Quantum Max Cut on a triangle-free graph with 14 vertices and 20 edges

On 14 qubits, hᵢⱼ = (1 − SWAPᵢⱼ)/2 projects on a singlet. Bound the top eigenvalue λ of Σ hᵢⱼ over the 20 edges 1–2, 1–7, 2–3, 2–5, 3–4, 4–5, 4–7, 5–6, 6–7, 6–9, 7–8, 8–9, 8–14, 9–10, 9–13, 10–11, 11–12, 11–14, 12–13, 13–14.

Bounds are rounded outwards (lower ones down, upper ones up). Percentages come from the printed bounds, and the share of λ that the matching achieves is rounded down.

Any state's score bounds λ from below. A maximum cut, {1,3,5,7,9,10,12,14} | {2,4,6,8,11,13}, misses 1–7, 9–10, and scores 18/2 as a product state. Singlets on the matching 1–2, 3–4, 5–6, 7–8, 9–10, 11–14, 12–13 leave 1/4 on the other edges, and score 7 + 13/4 = 10.25.

From above, a star of d edges has Σh ≤ (d+1)/2, so the positive parts of 2⟨h⟩ − 1 form a fractional matching. Its dual, yᵢ + yⱼ ≥ 1 with y = 1/2 on every vertex, gives λ ≤ (20 + 7)/2 = 13.5.

Squares of Hermitian operators are nonnegative, and expand by h² = h and {hᵢⱼ, hᵢₖ} = (hᵢⱼ + hᵢₖ − hⱼₖ)/2. Images are under (1 10)(2 11)(3 12)(4 13)(5 14)(6 8)(7 9).
  (5 − 3(h₁,₂ + h₂,₃) − 2h₂,₅)² = 25 − 13.5(h₁,₂ + h₂,₃) − 10h₂,₅ − 4.5h₁,₃ − 3(h₁,₅ + h₃,₅), weight 34, 2 images
  (9 − 6h₃,₄ − 4h₄,₅ − 3h₄,₇)² = 81 − 51h₃,₄ − 38h₄,₅ − 30h₄,₇ − 12h₃,₅ − 9h₃,₇ − 6h₅,₇, weight 8, 2 images
  (9 − 3h₂,₅ − 4h₄,₅ − 6h₅,₆)² = 81 − 30h₂,₅ − 38h₄,₅ − 51h₅,₆ − 6h₂,₄ − 9h₂,₆ − 12h₄,₆, weight 4, 2 images
  (3 − 2h₅,₆ − (h₆,₇ + h₆,₉))² = 9 − 6h₅,₆ − 3.5(h₆,₇ + h₆,₉) − (h₅,₇ + h₅,₉) − 0.5h₇,₉, weight 42, 2 images
  (8 − 5h₁,₇ − 2h₄,₇ − 3(h₆,₇ + h₇,₈))² = 64 − 35h₁,₇ − 17h₄,₇ − 24(h₆,₇ + h₇,₈) − 5h₁,₄ − 7.5(h₁,₆ + h₁,₈) − 3(h₄,₆ + h₄,₈) − 4.5h₆,₈, weight 13, 2 images
The weighted sum is ≥ 0, with constant 2×34×25 + 2×8×81 + 2×4×81 + 2×42×9 + 2×13×64 = 6064. Dropping non-edges, each coefficient of −h should reach 459:
  1–2, 10–11: 34×13.5 = 459
  1–7, 9–10: 13×35 = 455, short by 4 each
  2–3, 11–12: 34×13.5 = 459
  2–5, 11–14: 34×10 + 4×30 = 460
  3–4, 12–13: 8×51 = 408, short by 51 each
  4–5, 13–14: 8×38 + 4×38 = 456, short by 3 each
  4–7, 9–13: 8×30 + 13×17 = 461
  5–6, 8–14: 4×51 + 42×6 = 456, short by 3 each
  6–7, 8–9: 42×3.5 + 13×24 = 459
  6–9, 7–8: 42×3.5 + 13×24 = 459
Since h ≤ 1, λ ≤ (6064 + 122)/459 < 13.4772.

Diagonalization certifies 12.0604 ≤ λ ≤ 12.0605. Measured from the lower end, the stars are 12% off and these squares 12%. At level k of a hierarchy, a semidefinite program finds the best sum of squares of degree-k polynomials in Paulis or swaps:
  Pauli level 1 (49 moments): λ ≤ 17.9348, 49% off
  swap level 1 (1582 moments, 2 s): λ ≤ 12.4412, 3.2% off
  Pauli level 2 (1582 moments, 3 s): λ ≤ 12.2155, 1.3% off

Uncertified ⟨h⟩ at swap level 1 (in brackets, the top eigenstate), for one edge of each symmetry class: 0.65 (0.61) on 1–2, 0.53 (0.40) on 1–7, 0.67 (0.68) on 2–3, 0.58 (0.58) on 2–5, 0.71 (0.68) on 3–4, 0.67 (0.70) on 4–5, 0.51 (0.51) on 4–7, 0.65 (0.57) on 5–6, 0.61 (0.65) on 6–7, 0.65 (0.66) on 6–9. The relaxation puts 7.570 on the 21 pairs within {1…7}, where a total spin ≥ 1/2 allows (7 − 1)(7 + 3)/8 = 7.5. That constraint with its symmetry images gives 12.4293, closing 3% of the gap.

By the printed squares alone, the matching achieves 10.25/13.4772 ≥ 76.0% of λ.